# A lower bound from sets of anticommuting Pauli strings: the π electrons of the azide ion with its N1–N2–N3 angle at 95°

The azide ion (N₃⁻, SMILES [N-]=[N+]=[N-], with its heavy atoms numbered from the left), with its N1–N2–N3 angle set to 95°. Bond lengths in Å: N1–N2, N2–N3 1.16. We keep 4 electrons in 3 localized RHF/6-31G* orbitals, and freeze the other 18. Filled in the mean field: 1 = π(N1–N2), 2 = π(N2–N3). Empty: 3 = π*(N1–N2–N3). Only the repulsion integrals that round to at least 20 millihartree in size are kept, and the mean field of the others is included in h.

H = Σ h_pq E_pq + ½ Σ (pq|rs) (E_pq E_rs − δ_qr E_ps), where E_pq = a†_p↑ a_q↑ + a†_p↓ a_q↓. It is defined by these rounded integrals, in units of 10 millihartree, with h_pq = h_qp and (pq|rs) = (qp|rs) = (rs|pq). Any others are zero.
h11 = −147, h22 = −147, h33 = −114, h12 = −19, h13 = 5, h23 = 5
(11|11) = 56, (11|22) = 36, (11|33) = 48, (22|22) = 56, (22|33) = 48, (33|33) = 53
(12|12) = 3, (13|13) = 12, (23|23) = 12
(11|13) = 6, (11|23) = −8, (22|13) = −8, (22|23) = 6, (33|12) = 3, (33|13) = −4, (33|23) = −4
(12|13) = −4, (12|23) = −4

Proved bounds are rounded outwards, and the gaps between them come from the printed numbers. Means, estimates and other approximate numbers below are rounded one at a time, so a list of them can miss its exact total in the last digit, and one that shows as zero may just be small. The bounds and gains that are used to compare choices come from unrounded coefficients, so a proof with rounded ones can differ from them. Choices that are combined are tuned again together, so their gains do not simply add.

The aim is to bound the lowest energy E with two up and two down electrons from below, mainly by using which terms of H anticommute.

## Pauli strings

Give each spin orbital a qubit, and write a string as its 3 up qubits, a dot and its 3 down qubits. The Jordan–Wigner mapping turns an occupation into (1 − Z)/2, and a hop a†_p a_q + a†_q a_p into (XZ…ZX + YZ…ZY)/2, running from p to q. With fixed numbers of up and down electrons, exchanging X and Y in a half that has an even number of each, as all of ours do, leaves a string's mean unchanged, and so does exchanging the two halves, in a ground state that is even or odd under reversing all spins. So we may add up the coefficients of such equivalent strings, and later use whichever of them is convenient. Then E is the mean, in that ground state, of
−248.25 + 42.5 ZII·III + 42.5 IZI·III + 3.5 IIZ·III + 16.5 ZZI·III + 18 ZIZ·III + 14 ZII·ZII + 18 ZII·IZI + 24 ZII·IIZ + 18 IZZ·III + 14 IZI·IZI + 24 IZI·IIZ + 13.25 IIZ·IIZ − 32 XXI·III − 3 XXZ·III − 3 XXI·IIZ + 4 XIX·III − 6 XZX·ZII + 8 XZX·IZI + 4 XZX·IIZ + 4 ZXX·III + 8 IXX·ZII − 6 IXX·IZI + 4 IXX·IIZ + 3 XXI·XXI − 8 XXI·XZX − 8 XXI·IXX + 12 XZX·XZX + 12 IXX·IXX

Each string P has P² = 1, so 1 ± P = (1 ± P)²/2 is a square. Bounding every string by itself gives E ≥ −248.25 − 373.25 = −621.5.

## A trial state

H is small enough to diagonalize numerically, so we use the ground state and its energy to choose a short trial state, allowing up to nine configurations and 36 determinants in all. For an upper bound, mix these configurations, where |↑↓2⟩ means a†_1↑ a†_2↓ a†_3↑ a†_3↓ acting on the vacuum, and so on:
φ1 = |220⟩
φ2 = |202⟩ + |022⟩
φ3 = |↑↓2⟩ − |↓↑2⟩
The determinant |220⟩ has the energy −2·147 − 2·147 + 56 + 56 + 4·36 − 2·3 = −338. By the Slater–Condon rules, the lower triangle of ⟨φi|H + 338|φj⟩ is
φ1: 0
φ2: 24, 192
φ3: 0, −52, 152
Take ψ = 50 φ1 − 7 φ2 − 2 φ3. Then ⟨ψ|H + 338|ψ⟩ = −8240 and ⟨ψ|ψ⟩ = 2606, so E ≤ −338 − 8240/2606 ≤ −341.16.

## Using the numbers of electrons

A term c P wastes |c| + c ⟨P⟩, which we work out, like the later slacks and sums of squares, from unrounded means. In ψ, the strings with only Z waste about 162.2, and the others waste 118.1. But the numbers of electrons are fixed, so
M↑ = 1 + ZII·III + IZI·III + IIZ·III
is zero. So we can add ½ (M B + B M) for any B, which is the product M B without the pairs of strings that anticommute. Each string in B adds its coefficient to all its products with a single Z, so it can reduce several of them at once. We can also subtract a product (1 ± P)(1 ± P′) of commuting strings, which is a square, and wastes little if one factor nearly vanishes in ψ. We let B have a constant, each single Z and each hop with a nonzero (pq|rr), and allow every product in which P and P′ are single Z, or are ZZ that share a Z. We expect good multiples to cancel the strings whose signs are wrong for ψ, and to leave large ones with the right sign, as the next step will need those. To find the multiples, we don't use ψ, but look ahead, and tune them for a high bound together with sets of anticommuting strings of any size, with a small penalty on the products. We keep those multiples throughout, though others may suit single strings or pairs better. With multiples that were tuned numerically, together with anticommuting sets, adding
M↑ (5 − 5.5 ZII·III − 11 IZI·III + 4.75 IIZ·III − 10.75 III·ZII − 10.75 III·IZI − 13.25 III·IIZ + 3 XXI·III + 4 XZX·III + 4 IXX·III − 4 III·XZX − 4 III·IXX)
and subtracting
3.25(1 + ZII·III)(1 + III·ZII) + 3.25(1 + IZI·III)(1 + III·IZI)
leaves the constant −261.5 and these strings.

| string | coefficient | mean in ψ |
| --- | --- | --- |
| ZII·III | 24.75 | −0.96 |
| IZI·III | 19.25 | −0.96 |
| ZIZ·III | 17.25 | −0.96 |
| ZII·IZI | −3.5 | 0.92 |
| IZZ·III | 11.75 | −0.96 |
| XXI·III | −29 | 0.02 |
| XXI·IIZ | −3 | −0.02 |
| XIX·III | 8 | 0.00 |
| XZX·ZII | −10 | 0.00 |
| XZX·IZI | 4 | 0.00 |
| ZXX·III | 8 | 0.00 |
| IXX·ZII | 4 | 0.00 |
| IXX·IZI | −10 | 0.00 |
| XXI·XXI | 3 | 0.04 |
| XXI·XZX | −8 | 0.00 |
| XXI·IXX | −8 | 0.00 |
| XZX·XZX | 12 | −0.27 |
| IXX·IXX | 12 | −0.27 |

The products waste about 0.5. Now the strings with only Z waste about 3.2 and the others 112.1, and bounding each by itself gives E ≥ −261.5 − 195.5 = −457.

## Pairs of anticommuting strings

Two strings anticommute when the number of places at which they have different letters, neither of them I, is odd. If all the strings in A = Σ c P anticommute with each other, their cross terms cancel and A² = Σ c². So for any r ≥ √(Σ c²), r + A ≥ (r + A)²/2r ≥ 0, and the whole set costs r in place of Σ |c|. We take r to be that root, rounded up. A small term x that joins a large term z then adds only about x²/2z. So we expect a string whose mean is small to do best with a partner that is large and already has the right sign. A large string can be divided among several sets, and it is best divided in proportion to the sizes of its partners.

Searching numerically through the 119 inequivalent pairs for the best bound, and then dropping any that add little, gives these.

| set | r | slack in ψ |
| --- | --- | --- |
| 15.35 ZII·III − 16.3 XXI·III | 22.4 | 7.32 |
| −3.5 ZII·IZI − 3 XXI·IIZ | 4.61 | 1.44 |
| −8.5 XXI·III + 8 YIY·III | 11.68 | 11.50 |
| 9.4 ZII·III − 10 XZX·ZII | 13.73 | 4.71 |
| −4.2 XXI·III + 4 XZX·IZI | 5.8 | 5.71 |
| 4.7 ZIZ·III + 4.4 ZXX·III | 6.44 | 1.93 |
| 6.5 IZI·III − 6.2 IYY·IZI | 8.99 | 2.75 |
| 4.1 ZIZ·III − 3.8 IYY·IZI | 5.6 | 1.67 |
| 8.45 ZIZ·III − 8 XXI·XZX | 11.64 | 3.53 |
| 3.6 ZXX·III − 3.8 XXI·IXX | 5.24 | 5.24 |
| 11.75 IZZ·III + 12 XZX·XZX | 16.8 | 2.30 |
| 4 IYY·ZII − 4.2 IYY·XXI | 5.8 | 5.80 |
| 12.75 IZI·III + 12 IYY·IYY | 17.51 | 2.06 |

That leaves, outside any set,
3 XXI·XXI
whose sizes add up to 3, with a slack of about 3.12 in ψ.
Hence E ≥ −261.5 − 22.4 − 4.61 − 11.68 − 13.73 − 5.8 − 6.44 − 8.99 − 5.6 − 11.64 − 5.24 − 16.8 − 5.8 − 17.51 − 3 = −400.74.

## Larger sets

The same square shows that the means of anticommuting strings obey the uncertainty relation Σ ⟨P⟩² ≤ 1. The bound above, with its best shares, would be reached if each string had the mean −c/r of its set, or ±1 outside any set. A larger set can help only if those means break the relation. Repeat the numerical search, with sets of any size. Its result includes eight larger sets. The table has the three with the largest r, and for comparison four random sets, cut to their three largest strings. The last column is what each would add alone to the pairs' bound (computed, not proved).

| source | strings | means that reach the bound | their sum of squares | the same sum in ψ | gain |
| --- | --- | --- | --- | --- | --- |
| the search | ZII·III, XXI·III, XZX·ZII, XZX·XXI, XZX·XZX | −0.69, 0.73, 0.73, 0.69, −0.71 | 2.51 | 0.99 | 13.0 |
| the search | ZIZ·III, XXI·III, IYY·IZI, IYY·XXI, IYY·IYY | −0.73, 0.73, 0.69, 0.73, −0.69 | 2.53 | 0.99 | 7.0 |
| the search | IZI·III, XXI·III, ZXX·III | −0.73, 0.73, −0.69 | 1.53 | 0.92 | 2.7 |
| random | ZIZ·III, ZXX·III, XXI·IYY | −0.73, −0.69, 0.73 | 1.53 | 0.92 | 2.6 |
| random | XXI·III, YIY·III, ZII·XZX | 0.73, −0.69, 0.73 | 1.53 | 0.00 | 3.0 |
| random | XZX·IZI, YZY·XXI, IYY·XXI | −0.69, 0.69, 0.73 | 1.47 | 0.00 | 1.5 |
| random | III·ZXX, XXI·YZY, IYY·XXI | −0.69, 0.69, 0.73 | 1.47 | 0.00 | 1.6 |

In full, that search gives these sets.

| set | r | slack in ψ |
| --- | --- | --- |
| 6.45 IZZ·III − 2.7 XXI·III + 4.4 YIY·III | 8.27 | 2.02 |
| 11.85 IZI·III − 4.9 XXI·III + 8 ZXX·III | 15.12 | 3.65 |
| −3.5 ZII·IZI − 2.2 XXI·III + 3.6 YIY·III + 4 ZII·IXX | 6.79 | 3.51 |
| 5.3 IZZ·III − 3 XXI·IIZ + 2.2 XZX·IZI − 1.2 XXI·XZX − 1.2 YYI·IXX − 1.2 XZX·YYI | 6.81 | 1.79 |
| 4.2 ZII·III + 1.8 XZX·IZI + 3 YYI·XXI − YYI·IYY − YZY·YYI | 5.65 | 1.74 |
| 20.55 ZII·III − 9 XXI·III − 10 XZX·ZII − 4.6 XZX·XXI + 12 XZX·XZX | 27.73 | 4.60 |
| 7.4 IZI·III − 3.1 XXI·III − 3 IYY·IZI − 1.7 IYY·XXI + 3.6 IYY·IYY | 9.45 | 1.32 |
| 17.25 ZIZ·III − 7.1 XXI·III − 7 IYY·IZI − 4.1 IYY·XXI + 8.4 IYY·IYY | 22.01 | 3.05 |

Hence E ≥ −261.5 − 8.27 − 15.12 − 6.79 − 6.81 − 5.65 − 27.73 − 9.45 − 22.01 = −363.33.

## Result

So −363.33 ≤ E ≤ −341.16 is proved for this Hamiltonian. The window is 22.17 wide (about 222 millihartree). Diagonalizing in floating point gives E ≈ −341.18, which isn't part of the proof.

# The same method for the out-of-plane π electrons of the azide ion with its N1–N2–N3 angle at 115°

The azide ion (N₃⁻, SMILES [N-]=[N+]=[N-], with its heavy atoms numbered from the left), with its N1–N2–N3 angle set to 115°. Bond lengths in Å: N1–N2, N2–N3 1.16. We keep 4 electrons in 3 localized RHF/6-31G* orbitals, and freeze the other 18. Filled in the mean field: 1 = π(N1–N2), 2 = π(N2–N3). Empty: 3 = π*(N1–N2–N3).

H = Σ h_pq E_pq + ½ Σ (pq|rs) (E_pq E_rs − δ_qr E_ps), where E_pq = a†_p↑ a_q↑ + a†_p↓ a_q↓. It is defined by these rounded integrals, in units of 10 millihartree, with h_pq = h_qp and (pq|rs) = (qp|rs) = (rs|pq). Any others are zero.
h11 = −144, h22 = −144, h33 = −110, h12 = −21, h13 = 7, h23 = 7
(11|11) = 56, (11|22) = 35, (11|33) = 47, (22|22) = 56, (22|33) = 47, (33|33) = 53
(12|12) = 3, (13|13) = 12, (23|23) = 12
(11|12) = 2, (11|13) = 6, (11|23) = −9, (22|12) = 2, (22|13) = −9, (22|23) = 6, (33|12) = 3, (33|13) = −4, (33|23) = −4
(12|13) = −4, (12|23) = −4

The aim is to bound the lowest energy E with two up and two down electrons from below, mainly by using which terms of H anticommute.

## Pauli strings

Give each spin orbital a qubit, and write a string as its 3 up qubits, a dot and its 3 down qubits. With fixed numbers of up and down electrons, exchanging X and Y in a half that has an even number of each, as all of ours do, leaves a string's mean unchanged, and so does exchanging the two halves, in a ground state that is even or odd under reversing all spins. So we may add up the coefficients of such equivalent strings, and later use whichever of them is convenient. Then E is the mean, in that ground state, of
−241.25 + 41.5 ZII·III + 41.5 IZI·III + 1.5 IIZ·III + 16 ZZI·III + 17.5 ZIZ·III + 14 ZII·ZII + 17.5 ZII·IZI + 23.5 ZII·IIZ + 17.5 IZZ·III + 14 IZI·IZI + 23.5 IZI·IIZ + 13.25 IIZ·IIZ − 32 XXI·III − 3 XXZ·III − 2 XXI·ZII − 2 XXI·IZI − 3 XXI·IIZ + 5 XIX·III + 2 XZX·III − 6 XZX·ZII + 9 XZX·IZI + 4 XZX·IIZ + 2 IXX·III + 5 ZXX·III + 9 IXX·ZII − 6 IXX·IZI + 4 IXX·IIZ + 3 XXI·XXI − 8 XXI·XZX − 8 XXI·IXX + 12 XZX·XZX + 12 IXX·IXX

Bounding every string by itself gives E ≥ −241.25 − 378.25 = −619.5.

## A trial state

H is small enough to diagonalize numerically, so we use the ground state and its energy to choose a short trial state, allowing up to nine configurations and 36 determinants in all. For an upper bound, mix these configurations, where |↑↓2⟩ means a†_1↑ a†_2↓ a†_3↑ a†_3↓ acting on the vacuum, and so on:
φ1 = |220⟩
φ2 = |202⟩ + |022⟩
φ3 = |↑↓2⟩ − |↓↑2⟩
The determinant |220⟩ has the energy −2·144 − 2·144 + 56 + 56 + 4·35 − 2·3 = −330. By the Slater–Condon rules, the lower triangle of ⟨φi|H + 330|φj⟩ is
φ1: 0
φ2: 24, 196
φ3: 0, −52, 154
Take ψ = 50 φ1 − 6 φ2 − 2 φ3. Then ⟨ψ|H + 330|ψ⟩ = −7976 and ⟨ψ|ψ⟩ = 2580, so E ≤ −330 − 7976/2580 ≤ −333.09.

## Using the numbers of electrons

A term c P wastes |c| + c ⟨P⟩, which we work out, like the later slacks and sums of squares, from unrounded means. In ψ, the strings with only Z waste about 155.4, and the others waste 131.0. But the numbers of electrons are fixed, so
M↑ = 1 + ZII·III + IZI·III + IIZ·III
is zero. So we can add ½ (M B + B M) for any B, which is the product M B without the pairs of strings that anticommute. With multiples that were tuned numerically, together with anticommuting sets, adding
M↑ (8.5 − 13.25 ZII·III − 2.75 IZI·III + 2.75 IIZ·III − 10.25 III·ZII − 10.25 III·IZI − 13.25 III·IIZ + 3 XXI·III + 3 III·XXI − 4 III·XZX − 4 III·IXX)
and subtracting
3.75(1 + ZII·III)(1 + III·ZII) + 3.75(1 + IZI·III)(1 + III·IZI)
leaves the constant −253.5 and these strings.

| string | coefficient | mean in ψ |
| --- | --- | --- |
| ZII·III | 19 | −0.97 |
| IZI·III | 29.5 | −0.97 |
| IIZ·III | −0.5 | 0.94 |
| ZIZ·III | 7 | −0.97 |
| ZII·IZI | −3 | 0.94 |
| IZZ·III | 17.5 | −0.97 |
| XXI·III | −26 | 0.02 |
| XXI·ZII | 1 | 0.00 |
| XXI·IZI | 1 | 0.00 |
| XIX·III | 5 | 0.00 |
| XZX·III | −2 | 0.00 |
| XZX·ZII | −10 | 0.00 |
| XZX·IZI | 5 | 0.00 |
| IXX·III | −2 | 0.00 |
| ZXX·III | 5 | 0.00 |
| IXX·ZII | 5 | 0.00 |
| IXX·IZI | −10 | 0.00 |
| XXI·XXI | 3 | 0.03 |
| XXI·XZX | −8 | 0.00 |
| XXI·IXX | −8 | 0.00 |
| XZX·XZX | 12 | −0.23 |
| IXX·IXX | 12 | −0.23 |

The products waste about 0.4. Now the strings with only Z waste about 2.5 and the others 109.0, and bounding each by itself gives E ≥ −253.5 − 191.5 = −445.

## Pairs of anticommuting strings

Searching numerically through the 179 inequivalent pairs for the best bound, and then dropping any that add little, gives these.

| set | r | slack in ψ |
| --- | --- | --- |
| 15 ZII·III − 15 XXI·III | 21.22 | 6.41 |
| −5 XXI·III + 5 YIY·III | 7.08 | 6.99 |
| 1.8 IZZ·III − 2 XZX·III | 2.7 | 0.96 |
| 4 ZII·III − 4 XZX·ZII | 5.66 | 1.78 |
| −6 XXI·III − 6 XZX·ZII | 8.49 | 8.38 |
| 4.6 IZZ·III + 5 XZX·IZI | 6.8 | 2.34 |
| 5.7 IZI·III + 5 IYY·ZII | 7.59 | 2.07 |
| 11.3 IZI·III − 10 IYY·IZI | 15.09 | 4.14 |
| 3.4 IZI·III + 3 XXI·XXI | 4.54 | 1.34 |
| 9.1 IZI·III − 8 XXI·XZX | 12.12 | 3.30 |
| −2 IYY·III − 2.3 XXI·IYY | 3.05 | 3.05 |
| 5 ZXX·III − 5.7 XXI·IYY | 7.59 | 7.59 |
| 11.1 IZZ·III + 12 XZX·XZX | 16.35 | 2.80 |
| −3 ZII·IZI + 3.6 IYY·IXX | 4.69 | 1.02 |
| 7 ZIZ·III + 8.4 IYY·IYY | 10.94 | 2.20 |

That leaves, outside any set,
−0.5 IIZ·III + XXI·ZII + XXI·IZI
whose sizes add up to 2.5, with a slack of about 2.03 in ψ.
Hence E ≥ −253.5 − 21.22 − 7.08 − 2.7 − 5.66 − 8.49 − 6.8 − 7.59 − 15.09 − 4.54 − 12.12 − 3.05 − 7.59 − 16.35 − 4.69 − 10.94 − 2.5 = −389.91.

## Larger sets

Repeat the numerical search, with sets of any size. Its result includes eight larger sets. The table has the three with the largest r, and for comparison four random sets, cut to their three largest strings. The last column is what each would add alone to the pairs' bound (computed, not proved).

| source | strings | means that reach the bound | their sum of squares | the same sum in ψ | gain |
| --- | --- | --- | --- | --- | --- |
| the search | IZI·III, XXI·III, IYY·IZI, IYY·XXI, IYY·IYY | −0.75, 0.71, 0.66, 0.75, −0.77 | 2.66 | 0.99 | 11.2 |
| the search | ZII·III, XXI·III, XZX·ZII, XZX·XXI, XZX·XZX | −0.71, 0.71, 0.71, 0.66, −0.74 | 2.48 | 0.99 | 13.8 |
| the search | IZZ·III, XXI·III, XZX·IZI, XZX·XXI | −0.68, 0.71, −0.74, 0.66 | 1.94 | 0.94 | 5.0 |
| random | IZZ·III, YYI·IYY, YZY·YYI | −0.68, 0.75, 0.66 | 1.46 | 0.94 | 0.7 |
| random | XZX·ZII, IXX·IZI, YZY·XXI | 0.71, 0.66, 0.66 | 1.37 | 0.00 | 0.8 |
| random | XZX·ZII, XZX·XZX, IXX·IYY | 0.71, −0.74, −0.77 | 1.63 | 0.11 | 2.1 |
| random | IZI·IXX, XXI·YZY, YZY·YYI | 0.66, 0.66, 0.66 | 1.31 | 0.00 | 0.2 |

In full, that search gives these sets.

| set | r | slack in ψ |
| --- | --- | --- |
| 8.3 IZZ·III − 2.9 XXI·III + 5 YIY·III | 10.12 | 2.02 |
| 2 ZIZ·III − 0.8 XXI·III − 2 IYY·III | 2.94 | 0.99 |
| 5 ZIZ·III − 2.1 XXI·III + 5 ZXX·III | 7.38 | 2.50 |
| −3 ZII·IZI − 1.2 XXI·III − 2 XZX·III + ZII·XXI + 1.8 ZII·IYY | 4.33 | 1.48 |
| 9.2 IZZ·III − 3.2 XXI·III + 5 XZX·IZI − 2.4 XZX·XXI | 11.21 | 2.24 |
| 19 ZII·III − 7.4 XXI·III − 10 XZX·ZII − 5.6 XZX·XXI + 12 XZX·XZX | 26.29 | 4.95 |
| 6.2 IZI·III + XXI·IZI + 3.2 IYY·ZII + 3 YYI·XXI − 1.4 XXI·IYY − 1.4 IXX·XXI | 7.92 | 2.01 |
| 23.3 IZI·III − 8.4 XXI·III − 10 IYY·IZI − 5.2 IYY·XXI + 12 IYY·IYY | 29.75 | 4.23 |

That leaves, outside any set,
−0.5 IIZ·III
whose sizes add up to 0.5, with a slack of about 0.03 in ψ.
Hence E ≥ −253.5 − 10.12 − 2.94 − 7.38 − 4.33 − 11.21 − 26.29 − 7.92 − 29.75 − 0.5 = −353.94.

## Result

So −353.94 ≤ E ≤ −333.09 is proved for this Hamiltonian. The window is 20.85 wide (about 209 millihartree). Diagonalizing in floating point gives E ≈ −333.11, which isn't part of the proof.

# The same method for 4 electrons in 3 orbitals of the azide ion with its N1–N2–N3 angle at 180°

The azide ion (N₃⁻, SMILES [N-]=[N+]=[N-], with its heavy atoms numbered from the left), with its N1–N2–N3 angle set to 180°. Bond lengths in Å: N1–N2, N2–N3 1.16. We keep 4 electrons in 3 localized RHF/6-31G* orbitals, and freeze the other 18. Filled in the mean field: 1 = π(N1–N2), 2 = π(N2–N3). Empty: 3 = π*(N1–N2–N3). Only the repulsion integrals that round to at least 20 millihartree in size are kept, and the mean field of the others is included in h.

H = Σ h_pq E_pq + ½ Σ (pq|rs) (E_pq E_rs − δ_qr E_ps), where E_pq = a†_p↑ a_q↑ + a†_p↓ a_q↓. It is defined by these rounded integrals, in units of 10 millihartree, with h_pq = h_qp and (pq|rs) = (qp|rs) = (rs|pq). Any others are zero.
h11 = −143, h22 = −143, h33 = −107, h12 = −20, h13 = 10, h23 = 10
(11|11) = 56, (11|22) = 33, (11|33) = 47, (22|22) = 56, (22|33) = 47, (33|33) = 53
(12|12) = 3, (13|13) = 13, (23|23) = 13
(11|12) = 2, (11|13) = 6, (11|23) = −10, (22|12) = 2, (22|13) = −10, (22|23) = 6, (33|12) = 3, (33|13) = −4, (33|23) = −4
(12|13) = −4, (12|23) = −4

The aim is to bound the lowest energy E with two up and two down electrons from below, mainly by using which terms of H anticommute.

## Pauli strings

Give each spin orbital a qubit, and write a string as its 3 up qubits, a dot and its 3 down qubits. With fixed numbers of up and down electrons, exchanging X and Y in a half that has an even number of each, as all of ours do, leaves a string's mean unchanged, and so does exchanging the two halves, in a ground state that is even or odd under reversing all spins. So we may add up the coefficients of such equivalent strings, and later use whichever of them is convenient. Then E is the mean, in that ground state, of
−239.25 + 43 ZII·III + 43 IZI·III − 0.5 IIZ·III + 15 ZZI·III + 17 ZIZ·III + 14 ZII·ZII + 16.5 ZII·IZI + 23.5 ZII·IIZ + 17 IZZ·III + 14 IZI·IZI + 23.5 IZI·IIZ + 13.25 IIZ·IIZ − 30 XXI·III − 3 XXZ·III − 2 XXI·ZII − 2 XXI·IZI − 3 XXI·IIZ + 6 XIX·III + 6 XZX·III − 6 XZX·ZII + 10 XZX·IZI + 4 XZX·IIZ + 6 IXX·III + 6 ZXX·III + 10 IXX·ZII − 6 IXX·IZI + 4 IXX·IIZ + 3 XXI·XXI − 8 XXI·XZX − 8 XXI·IXX + 13 XZX·XZX + 13 IXX·IXX

Bounding every string by itself gives E ≥ −239.25 − 389.25 = −628.5.

## A trial state

H is small enough to diagonalize numerically, so we use the ground state and its energy to choose a short trial state, allowing up to nine configurations and 36 determinants in all. For an upper bound, mix these configurations, where |↑↓2⟩ means a†_1↑ a†_2↓ a†_3↑ a†_3↓ acting on the vacuum, and so on:
φ1 = |220⟩
φ2 = |202⟩ + |022⟩
φ3 = |↑↓2⟩ − |↓↑2⟩
The determinant |220⟩ has the energy −2·143 − 2·143 + 56 + 56 + 4·33 − 2·3 = −334. By the Slater–Condon rules, the lower triangle of ⟨φi|H + 334|φj⟩ is
φ1: 0
φ2: 26, 216
φ3: 0, −48, 170
Take ψ = 50 φ1 − 6 φ2 − 2 φ3. Then ⟨ψ|H + 334|ψ⟩ = −8296 and ⟨ψ|ψ⟩ = 2580, so E ≤ −334 − 8296/2580 ≤ −337.21.

## Using the numbers of electrons

A term c P wastes |c| + c ⟨P⟩, which we work out, like the later slacks and sums of squares, from unrounded means. In ψ, the strings with only Z waste about 148.7, and the others waste 142.6. But the numbers of electrons are fixed, so
M↑ = 1 + ZII·III + IZI·III + IIZ·III
is zero. So we can add ½ (M B + B M) for any B, which is the product M B without the pairs of strings that anticommute. With multiples that were tuned numerically, together with anticommuting sets, adding
M↑ (12.25 − 13.25 ZII·III − 1.75 IZI·III + 1.5 IIZ·III − 10.25 III·ZII − 10.25 III·IZI − 13.25 III·IIZ + 3 XXI·III − 2 XZX·III − 2 IXX·III + 3 III·XXI − 4 III·XZX − 4 III·IXX)
and subtracting
3.75(1 + ZII·III)(1 + III·ZII) + 3.75(1 + IZI·III)(1 + III·IZI)
leaves the constant −248 and these strings.

| string | coefficient | mean in ψ |
| --- | --- | --- |
| ZII·III | 24.25 | −0.97 |
| IZI·III | 35.75 | −0.97 |
| ZIZ·III | 5.25 | −0.97 |
| ZII·IZI | −4 | 0.94 |
| IZZ·III | 16.75 | −0.97 |
| XXI·III | −24 | 0.02 |
| XXI·ZII | 1 | 0.00 |
| XXI·IZI | 1 | 0.00 |
| XIX·III | 4 | 0.00 |
| XZX·ZII | −10 | 0.00 |
| XZX·IZI | 6 | 0.00 |
| ZXX·III | 4 | 0.00 |
| IXX·ZII | 6 | 0.00 |
| IXX·IZI | −10 | 0.00 |
| XXI·XXI | 3 | 0.03 |
| XXI·XZX | −8 | 0.00 |
| XXI·IXX | −8 | 0.00 |
| XZX·XZX | 13 | −0.23 |
| IXX·IXX | 13 | −0.23 |

The products waste about 0.4. Now the strings with only Z waste about 2.8 and the others 104.6, and bounding each by itself gives E ≥ −248 − 197 = −445.

## Pairs of anticommuting strings

Searching numerically through the 138 inequivalent pairs for the best bound, and then dropping any that add little, gives these.

| set | r | slack in ψ |
| --- | --- | --- |
| 14.55 ZII·III − 15 XXI·III | 20.9 | 6.52 |
| 5.25 ZIZ·III − 5.4 XXI·III | 7.54 | 2.35 |
| 3.5 IZZ·III − 3.6 XXI·III | 5.03 | 1.57 |
| 3.9 IZZ·III + 4 YIY·III | 5.59 | 1.81 |
| 9.7 ZII·III − 10 XZX·ZII | 13.94 | 4.54 |
| 5.85 IZZ·III + 6 XZX·IZI | 8.38 | 2.71 |
| 5.1 IZI·III + 4 ZXX·III | 6.49 | 1.55 |
| 10.45 IZI·III − 8.3 IYY·IZI | 13.35 | 3.22 |
| 2.2 IYY·ZII − 1.7 IZI·IYY | 2.79 | 2.79 |
| 3.8 IYY·ZII + 3 YYI·XXI | 4.85 | 4.94 |
| 10.1 IZI·III − 8 XXI·XZX | 12.89 | 3.10 |
| 3.5 IZZ·III + 3.6 XZX·XZX | 5.03 | 0.80 |
| 10.1 IZI·III − 8 IYY·XXI | 12.89 | 3.10 |
| −4 ZII·IZI + 3.9 IYY·IXX | 5.59 | 0.91 |
| 9.4 XZX·YZY + 9.1 IYY·IYY | 13.09 | 8.79 |

That leaves, outside any set,
XXI·ZII + XXI·IZI
whose sizes add up to 2, with a slack of about 2.00 in ψ.
Hence E ≥ −248 − 20.9 − 7.54 − 5.03 − 5.59 − 13.94 − 8.38 − 6.49 − 13.35 − 2.79 − 4.85 − 12.89 − 5.03 − 12.89 − 5.59 − 13.09 − 2 = −388.35.

## Larger sets

Repeat the numerical search, with sets of any size. Its result includes eight larger sets. The table has the three with the largest r, and for comparison four random sets, cut to their three largest strings. The last column is what each would add alone to the pairs' bound (computed, not proved).

| source | strings | means that reach the bound | their sum of squares | the same sum in ψ | gain |
| --- | --- | --- | --- | --- | --- |
| the search | IZI·III, XXI·III, IYY·IZI, IYY·XXI, IYY·IYY | −0.78, 0.72, 0.62, 0.62, −0.70 | 2.38 | 0.99 | 13.9 |
| the search | ZII·III, XXI·III, XZX·ZII, XZX·XXI, XZX·XZX | −0.70, 0.72, 0.72, 0.62, −0.72 | 2.41 | 0.99 | 13.6 |
| the search | ZII·III, XXI·IZI, XZX·IZI, YYI·XXI, YYI·IYY, YZY·YYI | −0.70, −1.00, −0.72, −0.62, 0.62, 0.62 | 3.15 | 0.94 | 5.2 |
| random | ZII·III, XZX·ZII, YZY·YZY | −0.70, 0.72, −0.72 | 1.51 | 0.99 | 3.5 |
| random | IZZ·III, YYI·XZX, YZY·XZX | −0.70, 0.62, −0.72 | 1.38 | 0.99 | 1.7 |
| random | XXI·III, IZI·IYY, XZX·XXI | 0.72, 0.62, 0.62 | 1.28 | 0.00 | 0.5 |
| random | XZX·ZII, III·XXI, IXX·IYY | 0.72, 0.72, −0.70 | 1.51 | 0.05 | 2.0 |

In full, that search gives these sets.

| set | r | slack in ψ |
| --- | --- | --- |
| 6.5 IZZ·III − 2.1 XXI·III + 4 YIY·III | 7.92 | 1.58 |
| 5.25 ZIZ·III − 1.8 XXI·III + 4 ZXX·III | 6.85 | 1.73 |
| 10.6 ZII·III + 0.7 XXI·IZI + 6 XZX·IZI + 3 YYI·XXI − 1.7 YYI·IYY − 2.5 YZY·YYI | 12.93 | 2.75 |
| 13.65 ZII·III − 4.3 XXI·III − 4.7 XZX·ZII − 3.1 XZX·XXI + 6.1 XZX·XZX | 16.55 | 1.82 |
| 10.25 IZZ·III − 3.3 XXI·III − 3.6 XZX·ZII − 2.4 XZX·XXI + 4.7 XZX·XZX | 12.53 | 1.44 |
| 6 IZI·III − 1.9 XXI·III + 3.3 IYY·ZII − 0.9 IYY·XXI | 7.17 | 1.32 |
| −4 ZII·IZI − 1.5 XXI·III − 1.7 XZX·ZII + 0.3 IZI·XXI + 2.7 ZII·IYY + 2.2 XZX·XZX − 0.8 IYY·XXI | 5.84 | 1.52 |
| 29.75 IZI·III − 9.1 XXI·III − 10 IYY·IZI − 4.6 IYY·XXI + 13 IYY·IYY | 35.47 | 3.45 |

That leaves, outside any set,
XXI·ZII
whose sizes add up to 1, with a slack of about 1.00 in ψ.
Hence E ≥ −248 − 7.92 − 6.85 − 12.93 − 16.55 − 12.53 − 7.17 − 5.84 − 35.47 − 1 = −354.26.

## Result

So −354.26 ≤ E ≤ −337.21 is proved for this Hamiltonian. The window is 17.05 wide (about 171 millihartree). Diagonalizing in floating point gives E ≈ −337.29, which isn't part of the proof.